Lowest level of a quantum-well structure with 100 meV barriers

In this cross-section the outer rectangles reach to infinity. The inner columns are 6 and 5 nm wide, and the inner rows, from the top, 4 and 8 nm high.

  1   [2]   3    4
  5   [6]  [7]  [8]
  9  [10] [11]  12
 13  [14]  15   16

Brackets mark the well material, with V = 0 and effective mass m = 0.06. Elsewhere V = 100 meV and m = 0.067. Bound the lowest level E of −∇·c∇ + V in the plane, where c = (38.1/m) meV·nm², and its binding energy below the continuum of the quantum wells. Where is the coarse lower bound's slack?

Bounds, including those on the binding energy, are rounded outwards (lower ones down, upper ones up). Gaps and binding energies come from the printed bounds.

In meV and nm, c = 635.0 in the well and 568.7 outside. Motion along any one column or row costs at least that line's one-dimensional lowest level ε.

line | well widths | ε ≥
column 1, 5, 9, 13 | no well | 100
column 2, 6, 10, 14 | unbounded | 0
column 3, 7, 11, 15 | 12 nm | 20.5
column 4, 8, 12, 16 | 4 nm | 62.8
row 1, 2, 3, 4 | 6 nm | 45.4
row 5, 6, 7, 8 | unbounded | 0
row 9, 10, 11, 12 | 11 nm | 23
row 13, 14, 15, 16 | 6 nm | 45.4

The outermost lines put the continuum's edge between 45.4938 and 45.4939. With ε as the potential along the other axis, and the smaller c throughout, the adiabatic bound is E ≥ 27.9 by columns and 27.1 by rows. Hard walls around an 11×12 nm rectangle give E ≤ 635.0×265π²/17424 ≤ 95.4, too high to show binding.

Hersch's method gives each shared border its own number p, and adds p∫ψ² over that border to the energy on one side and −p∫ψ² on the other, which changes nothing in total. Each rectangle then separates into intervals with these Robin coefficients at their ends (c∂ψ/∂n + pψ = 0), and E is at least the lowest rectangle's level. The table gives each interval's two coefficients and its ground state, with rounded constants and coordinates measured within the rectangle, and adds up the exact levels, each rounded down.

rectangle | x ends: ground state | y ends: ground state | level ≥
1 | (open, −188): exp(0.331x) | (−44, open): exp(−0.0774y) | 100 − 62.2 − 3.5 = 34.3
2 | (188, 126): cos(0.254x − 0.86) | (−68, open): exp(−0.107y) | 40.9 − 7.3 = 33.6
3 | (−126, 74): cosh(0.234(5−x) + 0.63) | (−142, open): exp(−0.250y) | 100 − 31.2 − 35.5 = 33.3
4 | (−74, open): exp(−0.130x) | (−180, open): exp(−0.317y) | 100 − 9.7 − 57.0 = 33.3
5 | (open, −202): exp(0.355x) | (−14, 44): cos(0.103y + 0.24) | 100 − 71.8 + 5.9 = 34.1
6 | (202, 18): sin(0.194x + 0.55) | (−18, 68): cos(0.123y + 0.23) | 24.0 + 9.5 = 33.5
7 | (−18, 110): cos(0.139x + 0.20) | (−18, 142): cos(0.183y + 0.15) | 12.2 + 21.2 = 33.4
8 | (−110, open): exp(−0.173x) | (72, 180): cos(0.288y − 0.37) | −19.1 + 52.6 = 33.5
9 | (open, −204): exp(0.359x) | (48, 14): cos(0.110y − 0.66) | 100 − 73.2 + 6.8 = 33.6
10 | (204, 16): sin(0.193x + 0.54) | (74, 18): cos(0.123y − 0.76) | 23.6 + 9.6 = 33.2
11 | (−16, 182): sin(0.176(5−x) + 0.55) | (142, 18): sin(0.147y + 0.58) | 19.6 + 13.7 = 33.3
12 | (−182, open): exp(−0.320x) | (118, −72): sinh(0.116y + 0.63) | 100 − 58.3 − 7.7 = 34.0
13 | (open, −188): exp(0.331x) | (open, −48): exp(0.0844y) | 100 − 62.2 − 4.1 = 33.7
14 | (188, 134): cos(0.257x − 0.86) | (open, −74): exp(0.117y) | 41.9 − 8.7 = 33.2
15 | (−134, 154): sinh(0.232(5−x) + 1.3) | (open, −142): exp(0.250y) | 100 − 30.7 − 35.5 = 33.8
16 | (−154, open): exp(−0.271x) | (open, −118): exp(0.208y) | 100 − 41.8 − 24.5 = 33.7

Hence E ≥ 33.2, set by rectangles 10 and 14. Subdividing tightens this. Each row below uses the optimal p on its grid for the lower bound, and Rayleigh–Ritz with piecewise biquadratic functions for the upper one. Those end in exponential tails.

parts per inner side | per open side | numbers p | lower | upper | gap/binding | time
1 | 1 | 24 | 33.49 | 35.24 | 15% | 5 ms
2 | 2 | 112 | 33.91 | 34.32 | 3.6% | 10 ms
4 | 4 | 480 | 34.037 | 34.089 | 0.46% | 30 ms
8 | 8 | 1984 | 34.065 | 34.077 | 0.11% | 0.1 s
16 | 17 | 8580 | 34.0735 | 34.0763 | 0.025% | 0.8 s

It binds by 11.4175 to 11.4204 meV (the table divides by the first), where the adiabatic bound allows 17.6 and the certificate 12.3.

With undivided rectangles, the best p makes all 16 levels equal, and their Lagrange multipliers act as probabilities. On the best trial state the 16 inequalities have a total slack of 34.0763 − 33.49 ≈ 0.59. The shares, uncertified, are:

rectangle | multiplier | trial probability | slack
10 | 25.8% | 27.0% | 7.6%
11 | 19.6% | 19.3% | 7.9%
6 | 11.5% | 12.2% | 4.3%
7 | 9.2% | 9.0% | 4.1%
2 | 9.4% | 8.7% | 12.9%
14 | 8.5% | 7.8% | 9.9%
3 | 2.5% | 2.7% | 17.8%
12 | 2.4% | 2.5% | 12.0%
8 | 2.9% | 2.4% | 4.6%
9 | 2.1% | 2.3% | 0.1%
15 | 1.9% | 2.1% | 14.5%
5 | 1.0% | 1.1% | <0.1%
1 | 1.2% | 1.1% | 1.0%
13 | 1.1% | 1.0% | 0.8%
4 | 0.7% | 0.6% | 2.1%
16 | 0.2% | 0.2% | 0.4%